The spin of four strongly repelling electrons on an eight-dot piece of the triangular lattice

The dots, with one orbital each, lie on a triangular grid:

   1       2
 3   4   5   6
   7       8

The 11 nearest-neighbour bonds are 3–4–5–6, 1–3, 1–4, 2–5, 2–6, 3–7, 4–7, 5–8 and 6–8. The Hamiltonian is H = −t Σ hᵢⱼ + U Σ nᵢ↑nᵢ↓, where hᵢⱼ = Σσ (c†ᵢσ cⱼσ + h.c.) hops along a bond. Here t = 1, so energies are in units of t.

This finite Hubbard model holds four electrons, and E(S) is its lowest energy with total spin S. Which spin does the ground state have at large U, and from which U on can that be proved?

Each U that suffices for the proof is rounded up, as are bounds marked ≤. Ratios come from the printed numbers.

The one-electron levels are −2.9354, −2.3028, 0 (twice), 0.4626, 1.3028, 1.4728 and 2. The fully polarized state fills the lowest four, for an energy of −5.2382 at any U. Let T be the hopping, P project on states with no doubly occupied dot, and Q = 1 − P. At U = ∞ only PTP is left.

S | multiplets in P | in Q | lowest of T | lowest of PTP
0 | 140 | 196 | −10.4764 | −6.8885
1 | 210 | 168 | −8.1736 | −6.1143
2 | 70 | 0 | −5.2382 | −5.2382

The singlet wins at U = ∞, and since that state feels no repulsion, its energy E* ≈ −6.8885 is an upper bound at every U. For another spin, let γ be the height of PTP above E*, and κ the depth of T below E*, so that Q(H − E*)Q ≥ U − κ. With B = QTP, the Schur complement shows that this spin lies above E* once U > κ + ‖B(PTP − E*)⁻¹B†‖, and more crudely once U > κ + ‖B‖²/γ. For S = 1 the crude value is about 1.2851 + 13.53/0.7742. Keeping all of QHQ gives the exact U at which the spin passes E*. Each value is rounded up and verified (0.09 s in all), and covers every larger U. S = 2 has no states in Q, and stays above E*.

S | κ | γ | ‖B‖² | U that suffices: crude | with the resolvent | with all of QHQ
1 | 1.2851 | 0.7742 | 13.53 | 18.8 | 13.7 | 8.25

So the ground state is a singlet for every U ≥ 8.25. The crude test asks for 2.3 times that, and the resolvent for 1.66 times. The singlet's own energy is lower at finite U, and an upper bound found at one U holds for all smaller U. Using it in place of E* extends the proof a step at a time.

from U | E(0) ≤ | first other spin to reach it | proved down to U
8.25 | −8.3270 | none | 0

Together these prove S = 0 for all U ≥ 0. Uncertified values of E(S) − E*, for the spins that depend on U, are:

U | S = 0 | S = 1
0.5 | −3.334 | −1.119
1 | −3.106 | −0.973
2 | −2.716 | −0.732
5 | −1.925 | −0.271
10 | −1.262 | 0.097
20 | −0.733 | 0.383

Other electron numbers N < 8 go the same way. Near ties at U = ∞ are left undecided.

N | E* | other S | κ | γ | ‖B‖² | U with the resolvent | with all of QHQ
2 | −5.2775 (S = 0) | 1 | −0.0393 | 0.0393 | 0.00 | 0 | 0
3 | −6.2401 (S = 1/2) | 3/2 | −1.0019 | 1.0019 | 0.00 | 0 | 0
5 | −5.8579 (S = 1/2) | 3/2 | 2.3157 | 0.5332 | 13.57 | 24.8 | 19.9
5 | the same | 5/2 | −1.0823 | 1.0823 | 0.00 | 0 | 0
6 | −4.762 (S = 0 or 1, within 0.01) | – | – | – | – | – | –
7 | −2.700 (S = 1/2 or 3/2, within 0.01) | – | – | – | – | – | –